A particle in a polyiamond of 19 triangles

·· ▲A ▼B ▲C ·· ▲D
▲E ▼F ▲G ▼H ▲I ▼J
▼K ▲L ▼M ▲N ▼O ··
·· ▼P ▲Q ▼R ▲S ··

These equilateral triangles of side 1 are joined along their common edges. Bound the lowest eigenvalue λ₁ of the continuum −∇² with hard walls. Is the uncorrected Crouzeix–Raviart level a lower bound?

Bounds are rounded outwards (lower ones down, upper ones up), and the tabulated levels μ are rounded down. Gaps and percentages come from the printed numbers.

The area is 19√3/4, so Faber–Krahn gives λ₁ ≥ 2.208. Along the three lattice directions, chord lengths ℓ are at most (4, 4, 3) in N; (4, 3, 3) in F, G, I, M and O; (3, 3, 3) in E, H, K and L. Each chord costs at least π²/ℓ², |∇ψ|² is 2/3 of the three squared derivatives' sum, and no triangle, listed or not, has a smaller Σ1/ℓ² than the first, so λ₁ ≥ (2π²/3)(1/16 + 1/16 + 1/9) ≥ 1.553.

Crouzeix–Raviart functions are linear on each triangle and match only at edge midpoints. Their lowest level μ obeys μu = 16u − 4s, where s sums u over the other edges of an edge's two triangles. By Collatz–Wielandt, the largest s/u for any positive u on the 22 inner edges bounds μ from below:

edge | u | s | s/u ≤
AB | 18 | 40 + 20 = 60 | 3.334
AF | 40 | 18 + 42 + 76 = 136 | 3.400
BC | 20 | 18 + 48 = 66 | 3.300
CH | 48 | 20 + 82 + 61 = 163 | 3.396
DJ | 10 | 34 | 3.400
EF | 42 | 40 + 25 + 76 = 141 | 3.358
EK | 25 | 42 + 43 = 85 | 3.400
FG | 76 | 40 + 42 + 82 + 94 = 258 | 3.395
GH | 82 | 48 + 76 + 94 + 61 = 279 | 3.403
GM | 94 | 76 + 82 + 77 + 83 = 318 | 3.383
HI | 61 | 48 + 82 + 34 + 44 = 208 | 3.410
IJ | 34 | 10 + 61 + 44 = 115 | 3.383
IO | 44 | 61 + 34 + 54 = 149 | 3.387
KL | 43 | 25 + 77 + 42 = 144 | 3.349
LM | 77 | 94 + 43 + 42 + 83 = 262 | 3.403
LP | 42 | 43 + 77 + 22 = 142 | 3.381
MN | 83 | 94 + 77 + 54 + 57 = 282 | 3.398
NO | 54 | 44 + 83 + 57 = 184 | 3.408
NR | 57 | 83 + 54 + 31 + 26 = 194 | 3.404
PQ | 22 | 42 + 31 = 73 | 3.319
QR | 31 | 57 + 22 + 26 = 105 | 3.388
RS | 26 | 57 + 31 = 88 | 3.385

So μ ≥ 16 − 4×208/61 = 144/61, from HI. Liu's bound 1/λ₁ ≤ 1/μ + (0.1893h)² allows for what such functions miss on triangles of side h. With h = 1 it gives λ₁ ≥ 2.176. From above, take a continuous piecewise linear ψ with these values on the lattice with h = 1/2, where dots lie on the wall:

         ·   ·   ·       ·
       ·   5   5   ·   ·   ·
     ·   9  12   9   ·   1   ·
   ·  10  17  17  11   4   ·
 ·   7  16  20  17   8   ·
   ·  10  17  17  10   ·
     ·   9  13  10   ·
       ·   6   6   3   ·
         ·   ·   ·   ·   ·

With Σψ² = 3439 and Σψψ′ = 8640 over neighbouring pairs, λ₁ ≤ 32(10317 − 8640)/(10317 + 8640) ≤ 2.831. On finer meshes, the same two methods give:

h | edges | μ | lower | upper | gap/upper | time
1/2 | 101 | 2.5746 | 2.516 | 2.825 | 11% | 10 ms
1/4 | 430 | 2.6287 | 2.6133 | 2.7099 | 3.6% | 20 ms
1/8 | 1772 | 2.64827 | 2.6443 | 2.6761 | 1.2% | 40 ms
1/16 | 7192 | 2.6554 | 2.6544 | 2.6655 | 0.42% | 0.3 s (also bounding λ₂ to λ₅)

Given λ₂ ≥ 5.87 from the last mesh, Lehmann–Goerisch with 1381 quartic functions narrows this to 2.659838 ≤ λ₁ ≤ 2.659874.

At h = 1, μ ≈ 2.432. With λ₁ ≈ 2.6599, and from h = 1 to 1/16, μ/λ₁ − 1 is −8.6%, −3.2%, −1.2%, −0.44% and −0.17%. So μ isn't seen to exceed λ₁ on these meshes, though only Liu's term guarantees a bound. That term accounts for 41% of the slack at h = 1/2 and 18% at 1/16.